Proving the ground-state spin of a dimer of e_g ions with six electrons as Hund's coupling varies

The cluster has four orbitals and six electrons, with model parameters in eV:
- ion A: orbitals z² and x²−y² at ε = 0; U = 3, J = 0.7
- ion B: orbitals z² and x²−y² at ε = −1; U = 3, J = 0.7
Each atom has Σ εᵢnᵢ + U Σ nᵢ↑nᵢ↓, plus Kanamori's (U − 5J/2)nᵢnⱼ − 2J Sᵢ·Sⱼ + J(c†ᵢ↑c†ᵢ↓cⱼ↓cⱼ↑ + h.c.) for each pair of its orbitals. The hopping −t Σσ (c†ᵢσ cⱼσ + h.c.) has t = 1 for A(z²)–B(z²); t = 0.5 for A(x²−y²)–B(x²−y²).

Let H(λ) be this Hamiltonian with J multiplied by λ. E(S) is the finite model's lowest energy with six electrons and total spin S. Which spin is lowest at each point of 0.4 ≤ λ ≤ 1?

Lower bounds are rounded down, intervals where the spin is proved are rounded inwards, and those that contain a crossing outwards. Percentages come from the printed intervals.

Values on a grid prove nothing in between, but each E is a minimum of functions linear in λ, and so is concave. It therefore lies above the chord through any two lower bounds, between their points, and below the straight line ⟨H(λ)⟩ of any one trial state, whose slope is that state's energy of the J terms per unit λ. The lower bounds below come from verified Cholesky factorizations (the numbers of multiplets are 10 for S = 0 and six for S = 1; 0.05 s in all), and the lines from the lowest state at each point, rounded upwards.

λ | E(0) ≥ | line above E(0) | E(1) ≥ | line above E(1)
0.4 | 11.1417 | 13.9556 − 7.0343λ | 11.3487 | 14.3713 − 7.5561λ
0.72 | 8.8863 | 13.9711 − 7.0621λ | 8.8977 | 14.4947 − 7.7733λ
0.735 | 8.7803 | 13.9721 − 7.0634λ | 8.7810 | 14.5032 − 7.7851λ
1 | 6.9054 | 13.9924 − 7.0869λ | 6.6889 | 14.6986 − 8.0096λ

The lines above E(0) from λ = 0.4 and 0.72 meet at λ ≈ 0.557554, at a height of 10.0336. The rival chord, under E(1), is at 10.1419 there and clears both ends too, so S = 0 on that whole interval. The points were chosen one at a time, each near the middle of a long stretch that was still open. Using every interval's chords and the lines from its two ends, they decide this much:

point added | proved | share of the range left open
0.4 and 1 | S = 0 on (0.4, 0.682); S = 1 on (0.772, 1) | 15%
0.72 | S = 0 on (0.4, 0.7336); S = 1 on (0.7367, 1) | 0.52%
0.735 | S = 0 on (0.4, 0.7356); S = 1 on (0.7362, 1) | 0.10%

The singlet and the triplet cross somewhere in 0.7356 ≤ λ ≤ 0.7362. At λ = 0.735 their lines' slopes are −7.0634 and −7.7851, so raising λ favours the triplet.